A parabolic quantum dot with Rashba coupling in a magnetic field

An electron in the continuum plane has H = ½π² + ½r² + 1.5(σ_xπ_y − σ_yπ_x) − 0.1σ_z, with π = p + 0.75(−y, x) for a field B = 1.5, Pauli matrices σ and ħ = m = e = 1. Enclose E, the second level with J = L_z + σ_z/2 = 3/2.

Bounds, including intermediate ones, are rounded outwards (lower ones down, upper ones up). Relative gaps and percentages come from the printed numbers.

The Fock–Darwin frequencies are Ω = √(1 + 0.5625) = 1.25 and Ω ± B/2 = 2 and 0.5. With n₊ and n₋ circular quanta, L_z = n₊ − n₋ and the energy is 1.25 + 2n₊ + ½n₋ − 0.1σ_z. The coupling raises n₊ while turning ↑ to ↓, with the squared element (1.5·2)²(n₊ + 1)/1.25 = 7.2(n₊ + 1), and raises n₋ while turning ↓ to ↑, with 0.45(n₋ + 1). The sector is a chain with energies aᵢ and bonds bᵢ from i to i + 1:
i | n₊, n₋, spin | aᵢ | bᵢ²
0 | 1, 0, ↑ | 3.15 | 14.4
1 | 2, 0, ↓ | 5.35 | 0.45
2 | 2, 1, ↑ | 5.65 | 21.6
3 | 3, 1, ↓ | 7.85 | 0.9
4 | 3, 2, ↑ | 8.15 | 28.8
5 | 4, 2, ↓ | 10.35 | 1.35
6 | 4, 3, ↑ | 10.65 | 36
7 | 5, 3, ↓ | 12.85 | 1.8
8 | 5, 4, ↑ | 13.15 | 43.2
9 | 6, 4, ↓ | 15.35 | 2.25
10 | 6, 5, ↑ | 15.65 | 50.4
11 | 7, 5, ↓ | 17.85 | 2.7

Cutting the chain gives upper bounds. For lower bounds, Cauchy–Schwarz trades each bond b of the tail for shifts −w and −b²/w of its two sites. If the tail then stays above ε, there are at most as many levels below ε as negative pivots dᵢ = aᵢ − ε − bᵢ²/dᵢ₊₁.

Keep 5 sites, with w alternating between 3.6 and 0.27 from b₄ on. Site 5 becomes 10.35 − 0.27 − 28.8/3.6 ≥ 2.080, and site 6 becomes 10.65 − 3.6 − 1.35/0.27 ≥ 2.050. Every two sites these rise by 0.50 and 0.83. At ε = 1.875:
  d₄ = 6.275 − 3.6 ≈ 2.675
  d₃ = 5.975 − 0.9/2.675 ≈ 5.63855
  d₂ = 3.775 − 21.6/5.63855 ≈ −0.05577
  d₁ = 3.475 + 0.45/0.05577 ≈ 11.544
  d₀ = 1.275 − 14.4/11.544 ≈ 0.028
With one negative pivot, E ≥ 1.875. The plain cut at ε = 1.950 has
  d₄ = 6.2
  d₃ = 5.9 − 0.9/6.20 ≈ 5.75484
  d₂ = 3.7 − 21.6/5.75484 ≈ −0.05336
  d₁ = 3.4 + 0.45/0.05336 ≈ 11.83
  d₀ = 1.2 − 14.4/11.83 ≈ −0.017
With two negative pivots, E ≤ 1.950.

Keep 10 sites, with w alternating between 0.22 and 3.3 from b₉ on. Site 10 becomes 15.65 − 3.3 − 2.25/0.22 ≥ 2.12272727, and site 11 becomes 17.85 − 0.22 − 50.4/3.3 ≥ 2.35727272. Every two sites these rise by 0.45 and 0.32. At ε = 1.88031936:
  d₉ = 13.46968064 − 0.22 ≈ 13.24968064
  d₈ = 11.26968064 − 43.2/13.24968064 ≈ 8.009224696
  d₇ = 10.96968064 − 1.8/8.009224696 ≈ 10.7449397858
  d₆ = 8.76968064 − 36/10.7449397858 ≈ 5.4192663317
  d₅ = 8.46968064 − 1.35/5.4192663317 ≈ 8.22056942875
  d₄ = 6.26968064 − 28.8/8.22056942875 ≈ 2.76627369847
  d₃ = 5.96968064 − 0.9/2.76627369847 ≈ 5.64433322391
  d₂ = 3.76968064 − 21.6/5.64433322391 ≈ −0.05716641937
  d₁ = 3.46968064 + 0.45/0.05716641937 ≈ 11.34143481
  d₀ = 1.26968064 − 14.4/11.34143481 ≈ 0.000000018
With one negative pivot, E ≥ 1.88031936. The plain cut at ε = 1.88031975 has
  d₉ = 13.46968025
  d₈ = 11.26968025 − 43.2/13.46968 ≈ 8.062477
  d₇ = 10.96968025 − 1.8/8.062477 ≈ 10.7464238
  d₆ = 8.76968025 − 36/10.7464238 ≈ 5.41972861
  d₅ = 8.46968025 − 1.35/5.41972861 ≈ 8.220590287
  d₄ = 6.26968025 − 28.8/8.220590287 ≈ 2.7662821977
  d₃ = 5.96968025 − 0.9/2.7662821977 ≈ 5.64433383352
  d₂ = 3.76968025 − 21.6/5.64433383352 ≈ −0.05716639605
  d₁ = 3.46968025 + 0.45/0.05716639605 ≈ 11.34143763
  d₀ = 1.26968025 − 14.4/11.34143763 ≈ −0.000000056
With two negative pivots, E ≤ 1.88031975.

In exact arithmetic, with gaps relative to the oscillator energy 1.25:
sites | first w | lower | upper | relative gap | seconds
2 | 0.83 | 1.3 | 8.3 | 5.6 | 0.04
3 | 3.9 | 1.8 | 5.6 | 3.0 | 0.04
4 | 0.34 | 1.87 | 2.01 | 0.11 | 0.04
5 | 3.6 | 1.875 | 1.950 | 0.060 | 0.04
6 | 0.26 | 1.8801 | 1.8846 | 0.0036 | 0.04
8 | 0.23 | 1.880317 | 1.880377 | 4.8e-5 | 0.04
10 | 0.22 | 1.88031936 | 1.88031975 | 3.1e-7 | 0.04
12 | 0.21 | 1.8803193735 | 1.8803193751 | 1.3e-9 | 0.05

The eigenstate's weights on sites 0 to 9 are about 0.0348, 0.0039, 0.5359, 0.3633, 0.0427, 0.0182, 8.4e-4, 2.6e-4, 7.3e-6 and 1.8e-6 (uncertified). They give ⟨σ_z⟩ ≈ 0.229. Second-order perturbation theory from site 1 gives 5.35 + 14.4/2.2 − 0.45/0.3 ≈ 10.395, which is above the best upper bound by 681% of 1.25.

The lowest level at six values of J:
J | without the coupling | lower | upper
3/2 | 3.15 | 0.23348 | 0.23349
1/2 | 1.15 | −0.71804 | −0.71803
−1/2 | 1.35 | −0.44134 | −0.44133
−3/2 | 1.85 | −0.12565 | −0.12564
−5/2 | 2.35 | 0.21365 | 0.21366
−7/2 | 2.85 | 0.56925 | 0.56926
Of these, J = 1/2 is the lowest.